Glauber dynamics of the hard-core gas on the sawtooth chain

Every site of the sawtooth chain (each base site has 2 base bonds and 2 slanted bonds; each tip site has 2 slanted bonds) has a particle (●) or none (○). A configuration's weight has a factor 0 per bond with both ends occupied and 1/2 per particle on base sites. At rate 1 each site is redrawn given the rest. Bound the generator's least nonzero decay rate Δ, for all large periodic systems whose length is a multiple of 6 cells.

All bounds and ranges are rounded outwards (lower limits down, upper ones up). The percentage width comes from the printed bounds.

Dobrushin's bound. A one-site difference between two coupled copies heals at rate 1. It spreads to a neighbour no faster than its influence, the total variation by which it changes that neighbour's law. So Δ ≥ 1 − Σ influence. Throughout, outside neighbours are treated as independent, even if shared or adjacent, which only adds cases. A site's law, as one neighbour (the partner) changes, with one row for each value of its odds:
other neighbours | odds ●:○ without the partner | P(●) if the partner is ●, ○ | influence
base site, base bond:
base ●, slanted ●● | 0:1 | 0, 0 | 0
base ○, slanted ○○ | 1:2 | 0, 1/3 | 1/3
base site, slanted bond:
base ●●, slanted ● | 0:1 | 0, 0 | 0
base ○○, slanted ○ | 1:2 | 0, 1/3 | 1/3
tip site, slanted bond:
slanted ● | 0:1 | 0, 0 | 0
slanted ○ | 1:1 | 0, 1/2 | 1/2
Here weighting base and tip sites 7:4 multiplies each term by the neighbour's weight over the site's, and 1 − max(2·1/3 + (8/7)·1/2, (7/2)·1/3) is −5/21, so it fails.

Pairs. Minus the generator is a sum H of projectors hₓ = 1 − (conditional average over site x), which commute unless adjacent, so H² ≥ H + Σ{h,h′} over bonds. Also {h,h′} ≥ −c(th + h′/t) for any t > 0, with c the two sites' maximal correlation given the rest. The largest distinct values:
bond | their odds without each other | joint weights | c²
base | 1:2, 1:2 | [[0,1], [1,2]] | 1²/(1·3·1·3) = 1/9
slanted | 1:2, 1:1 | [[0,1], [2,2]] | 2²/(1·4·2·3) = 1/6
So c ≤ 1/3 on base bonds and 0.4083 on slanted bonds. Then weighting base and tip sites 3:2 multiplies each term by the neighbour's weight over the site's, and 1 − max(2·1/3 + (4/3)·0.4083, 3·0.4083) is about −0.22, so it fails.

Clusters. A semidefinite program shares the products in H² among the bonds and the connected sets of k sites, so that each set's Σb{h,h′} + Σah is ≥ 0 for every boundary. Then Δ ≥ 1 − Σa, summed over the sets that contain a site.
k | shapes | boundary cases | Δ ≥ (each a constant) | Δ ≥ (each a depends on the neighbours) | unknowns in the latter | seconds
2 | 2 | 5 | fails (≈ −0.22) | fails (≈ −0.22) | 3 | 0.01
3 | 4 | 25 | 0.359 | 0.359 | 21 | 0.02
4 | 5 | 54 | 0.423 | 0.423 | 45 | 0.04
5 | 9 | 145 | 0.497 | 0.497 | 108 | 0.2
Without the positive products of non-neighbours, k = 5 gives 0.359.

Upper bound. Δ ≤ ⟨H²⟩/⟨H⟩ for any test function. Take Σεₓuₓ, with u = 1, 0 on ●, ○ and ε changing sign across slanted bonds only, of size 3:2 on base and tip sites. With dₓ = hₓuₓ, the ratio is 1 + 2Σ_bonds Re(ε*ε′)⟨dd′⟩/Σ_sites |ε|²⟨d²⟩. Each average lies between its extremes over all boundary conditions of a surrounding patch:
patch | ⟨d²⟩ base | ⟨d²⟩ tip | ⟨dd′⟩ base | ⟨dd′⟩ slanted | Δ ≤
7 sites (0.02 s) | 0.0544 to 0.0681 | 0.199 to 0.209 | 0.0074 to 0.0112 | 0.0272 to 0.0341 | 0.689
10 sites (0.02 s) | 0.0599 to 0.0625 | 0.201 to 0.207 | 0.0081 to 0.0102 | 0.0299 to 0.0313 | 0.616
14 sites (0.03 s) | 0.061 to 0.0613 | 0.2038 to 0.2044 | 0.00906 to 0.00927 | 0.0305 to 0.0307 | 0.588
20 sites (0.6 s) | 0.06116 to 0.06118 | 0.204119 to 0.204129 | 0.009162 to 0.009167 | 0.03058 to 0.030588 | 0.584
Per cell, the last is 1 + (18·0.009167 − 24·0.03058)/(9·0.06118 + 4·0.204129). So 0.497 ≤ Δ ≤ 0.584, a width of 15% of the upper bound.